Ground-state bootstrap of a circuit of five Josephson junctions on four islands

Superconducting islands 1, 2, 3 and 4 and the ground, 0, are joined by the junctions 1–3, 2–0, 2–3 (flux phase π), 3–0 and 4–0. A junction of the default area, 1, has capacitance C and Josephson energy 4, in units of e²/2C. A further capacitance C joins each of 1–2, 2–3 and 3–4. H = 4nᵀc⁻¹n + V, where c is the capacitance matrix in units of C, nⱼ = −i ∂/∂φⱼ counts Cooper pairs, with no cut-off, and
  V = −4 cos φ₂ − 4 cos φ₃ − 4 cos φ₄ − 4 cos(φ₁ − φ₃) + 4 cos(φ₂ − φ₃).
Bound the ground energy E₀ on both sides.

Bounds, including derived ones, are rounded outwards (lower ones down, upper ones up). Gaps and growth factors come from the printed numbers.

Here c = [2, −1, −1, 0; −1, 4, −2, 0; −1, −2, 5, −1; 0, 0, −1, 2], so the charging energy is (112n₁² + 104n₁n₂ + 96n₁n₃ + 48n₁n₄ + 64n₂² + 80n₂n₃ + 40n₂n₄ + 56n₃² + 56n₃n₄ + 76n₄²)/31. The ground state is invariant under (φ₁, φ₂, φ₃, φ₄) → (−φ₁, −φ₂, −φ₃, −φ₄). For an angle θ, write i[H, θ] = 2κm with [θ, m] = i, and V′ = i[m, V]. The stationarity of m sin tθ is the recursion 2κt⟨m cos tθ m⟩ = ⟨V′ sin tθ⟩ − ½κt³⟨cos tθ⟩. For instance, at t = 1:
  θ = φ₁ − φ₃: κ = 72/31, m = (16n₁ + 3n₂ − 2n₃ − n₄)/18, V′ = (6 sin φ₂ − 4 sin φ₃ − 2 sin φ₄ + 36 sin(φ₁ − φ₃) − 10 sin(φ₂ − φ₃))/9
    ⟨m cos θ m⟩ = (558 + 62⟨cos φ₁⟩ − 324⟨cos(φ₁ − φ₃)⟩ − 155⟨cos(φ₁ − φ₂)⟩ − 93⟨cos(φ₁ + φ₂ − φ₃)⟩ + 31⟨cos(φ₁ − φ₃ + φ₄)⟩ − 31⟨cos(φ₁ − φ₃ − φ₄)⟩ − 62⟨cos(φ₁ − 2φ₃)⟩ + 93⟨cos(φ₁ − φ₂ − φ₃)⟩ − 558⟨cos(2φ₁ − 2φ₃)⟩ + 155⟨cos(φ₁ + φ₂ − 2φ₃)⟩)/1296
  θ = φ₂: κ = 64/31, m = 0.8125n₁ + n₂ + 0.625n₃ + 0.3125n₄, V′ = 4 sin φ₂ + 2.5 sin φ₃ + 1.25 sin φ₄ + 0.75 sin(φ₁ − φ₃) − 1.5 sin(φ₂ − φ₃)
    ⟨m cos θ m⟩ = (496 − 256⟨cos φ₂⟩ − 186⟨cos φ₃⟩ − 496⟨cos 2φ₂⟩ − 310⟨cos(φ₂ + φ₃)⟩ − 155⟨cos(φ₂ + φ₄)⟩ + 155⟨cos(φ₂ − φ₄)⟩ + 310⟨cos(φ₂ − φ₃)⟩ − 93⟨cos(φ₁ + φ₂ − φ₃)⟩ + 93⟨cos(φ₁ − φ₂ − φ₃)⟩ + 186⟨cos(2φ₂ − φ₃)⟩)/1024

For a real periodic F, H is the local energy ε = (H exp F)/exp F plus a positive form in the operators ∂ⱼ − ∂ⱼF. Take
  F = 0.68 cos φ₂ + 0.73 cos φ₃ + 0.67 cos φ₄ + 0.76 cos(φ₁ − φ₃) − 0.78 cos(φ₂ − φ₃)
  ∂₁F = −0.76 sin(φ₁ − φ₃)
  ∂₂F = −0.68 sin φ₂ + 0.78 sin(φ₂ − φ₃)
  ∂₃F = −0.73 sin φ₃ + 0.76 sin(φ₁ − φ₃) − 0.78 sin(φ₂ − φ₃)
  ∂₄F = −0.67 sin φ₄
  ε = (−398689 − 22192 cos φ₁ − 356848 cos φ₂ − 351952 cos φ₃ − 365400 cos φ₄ − 346400 cos(φ₁ − φ₃) + 59280 cos(φ₁ − φ₂) + 73984 cos 2φ₂ + 99280 cos(φ₂ + φ₃) + 45560 cos(φ₂ + φ₄) − 45560 cos(φ₂ − φ₄) + 364720 cos(φ₂ − φ₃) + 74606 cos 2φ₃ + 68474 cos(φ₃ + φ₄) − 68474 cos(φ₃ − φ₄) + 85291 cos 2φ₄ + 31008 cos(φ₁ + φ₂ − φ₃) − 10184 cos(φ₁ − φ₃ + φ₄) + 10184 cos(φ₁ − φ₃ − φ₄) + 22192 cos(φ₁ − 2φ₃) − 31008 cos(φ₁ − φ₂ − φ₃) − 63648 cos(2φ₂ − φ₃) + 20904 cos(φ₂ − φ₃ + φ₄) − 20904 cos(φ₂ − φ₃ − φ₄) − 45552 cos(φ₂ − 2φ₃) + 103968 cos(2φ₁ − 2φ₃) − 59280 cos(φ₁ + φ₂ − 2φ₃) + 60840 cos(2φ₂ − 2φ₃))/155000
A sum of squares proves ε ≥ −9.1, so E₀ ≥ −9.1.

At level L, an operator O combines products of up to L of V's exponentials, and of up to L − 1 with one nⱼ. Every state has ⟨O†O⟩ ≥ 0, and the ground state is stationary and has ⟨O†[H, O]⟩ ≥ 0 too. The least and greatest ⟨H⟩ that they allow bound E₀, by exactly checked semidefinite duals. The gap is from the lower bound to the best trial energy, relative to the zero-point energy, E₀ − min V ≈ 6.54.

L | operators | lower, from ⟨O†O⟩ alone | lower | upper | gap | seconds
1 | 15 | −8.65 | −8.28 | none | 0.12 | 0.1
2 | 99 | −7.58 | −7.492 | −5.56 | 0.0044 | 92

Trial states give E₀ ≤ −5.63 (a product state) and E₀ ≤ −7.463 (all |nⱼ| ≤ 6). With constraints left out at level 2:

restriction | lower | distance from the best trial energy grows by
no exponential multiplies an nⱼ | −7.66 | ×6.8
only multiples of one term's angle | −7.516 | ×1.8
no product of two exponentials | −7.63 | ×5.8

The constraints bound other means too. The last two columns are uncertified.

mean of | certified at level 2, with ⟨H⟩ ≤ the trial energy | an optimum of ⟨O†O⟩ ≥ 0 at level 1 | product state
cos(φ₁ − φ₃) | [0.703, 0.740] | 0.74 | 0.46
cos φ₂ | [0.15, 0.34] | 0.35 | 0.41

With a flux phase of 0 on junction 2–3 instead, level 2 and a trial state put E₀ in [−11.867, −11.851], lower by at least 4.35. The harmonic approximation min V + ½Σω, with min V ≈ −14 and ω ≈ 2.37, 3.08, 4.48, 4.86, gives −6.605, which is provably too high.